A particle in a wavy disc with the harmonics 2, 4 and 6

A hard wall follows (ρ cos t, ρ sin t), with ρ = 1 + 0.15 cos 2t + 0.05 cos 4t − 0.02 cos 6t. Bound the lowest eigenvalue λ of the continuum −∇² inside.

Bounds, including those on the sums u and v, are rounded outwards (lower ones down, upper ones up). Percentages come from the printed bounds.

The area is 1.0127π, so Faber–Krahn gives λ ≥ 5.710. In polar coordinates, these two sums solve −∇²ψ = k²ψ exactly, for k = 2.41 and 2.5:

u = J₀(2.41r) + 0.42 J₂(2.41r) cos 2θ + 0.95 J₄(2.41r) cos 4θ − 12 J₆(2.41r) cos 6θ
v = J₀(2.5r) + 0.38 J₂(2.5r) cos 2θ + 0.93 J₄(2.5r) cos 4θ − 9.1 J₆(2.5r) cos 6θ

Along the part of the wall that symmetry doesn't repeat, with each term rounded to four decimals and left out if that gives zero:

t | r | u on the wall | v on the wall
0° | 1.180 | −0.2027 + 0.2018 + 0.1064 − 0.1026 = 0.0029 | −0.2426 + 0.1843 + 0.1167 − 0.0948 = −0.0364
7.5° | 1.174 | −0.1970 + 0.1946 + 0.0907 − 0.0706 = 0.0177 | −0.2373 + 0.1779 + 0.0995 − 0.0652 = −0.0251
15° | 1.155 | −0.1782 + 0.1733 + 0.0497 = 0.0448 | −0.2195 + 0.1588 + 0.0546 = −0.0061
22.5° | 1.120 | −0.1423 + 0.1394 + 0.0547 = 0.0518 | −0.1852 + 0.1284 + 0.0506 = −0.0062
30° | 1.070 | −0.0867 + 0.0958 − 0.0388 + 0.0602 = 0.0305 | −0.1313 + 0.0888 − 0.0429 + 0.0558 = −0.0296
37.5° | 1.010 | −0.0147 + 0.0474 − 0.0554 + 0.0308 = 0.0081 | −0.0603 + 0.0442 − 0.0614 + 0.0287 = −0.0488
45° | 0.950 | 0.0612 − 0.0520 = 0.0092 | 0.0156 − 0.0577 = −0.0421
52.5° | 0.904 | 0.1226 − 0.0425 − 0.0378 − 0.0166 = 0.0257 | 0.0776 − 0.0400 − 0.0421 − 0.0154 = −0.0199
60° | 0.880 | 0.1548 − 0.0796 − 0.0199 − 0.0201 = 0.0352 | 0.1104 − 0.0751 − 0.0222 − 0.0188 = −0.0057
67.5° | 0.880 | 0.1551 − 0.1125 − 0.0142 = 0.0284 | 0.1107 − 0.1061 − 0.0133 = −0.0087
75° | 0.895 | 0.1343 − 0.1406 + 0.0211 = 0.0148 | 0.0895 − 0.1324 + 0.0235 = −0.0194
82.5° | 0.913 | 0.1108 − 0.1602 + 0.0392 + 0.0175 = 0.0073 | 0.0656 − 0.1507 + 0.0435 + 0.0163 = −0.0253
90° | 0.920 | 0.1008 − 0.1673 + 0.0465 + 0.0259 = 0.0059 | 0.0555 − 0.1573 + 0.0517 + 0.0241 = −0.0260

A fine grid with a bound on the second derivative proves u ≥ 0.0028 and v ≤ −0.0025 on the whole wall. As v(0) = 1, a nodal domain of v lies inside, so λ ≤ 2.5² = 6.25. If u were negative somewhere inside, that nodal domain would have the level 2.41², and so by Faber–Krahn an area of at least 0.9957π. For r ≤ 0.15, |Jₘ(x)| ≤ (x/2)ᵐ/m! gives u ≥ J₀(0.3615) − 0.007 > 0. The remaining area 0.9902π is too small. So u is positive, and by Barta λ ≥ 2.41² = 5.8081. Linear programs for the coefficients, which must leave a margin for the gaps in the grid, give:

highest order | lower | upper | gap/upper | time
0 | 4.15 | 7.52 | 45% | 0.2 s
2 | 5.47 | 6.47 | 15% | 0.3 s
4 | 5.59 | 6.44 | 13% | 0.3 s
8 | 5.97 | 6.09 | 2.0% | 0.5 s
14 | 6.010 | 6.046 | 0.60% | 0.7 s
22 | 6.0237 | 6.0318 | 0.13% | 1.0 s
34 | 6.0247 | 6.0309 | 0.10% | 1.5 s

The best lower bound, 6.0247, beats Faber–Krahn by 5.5%.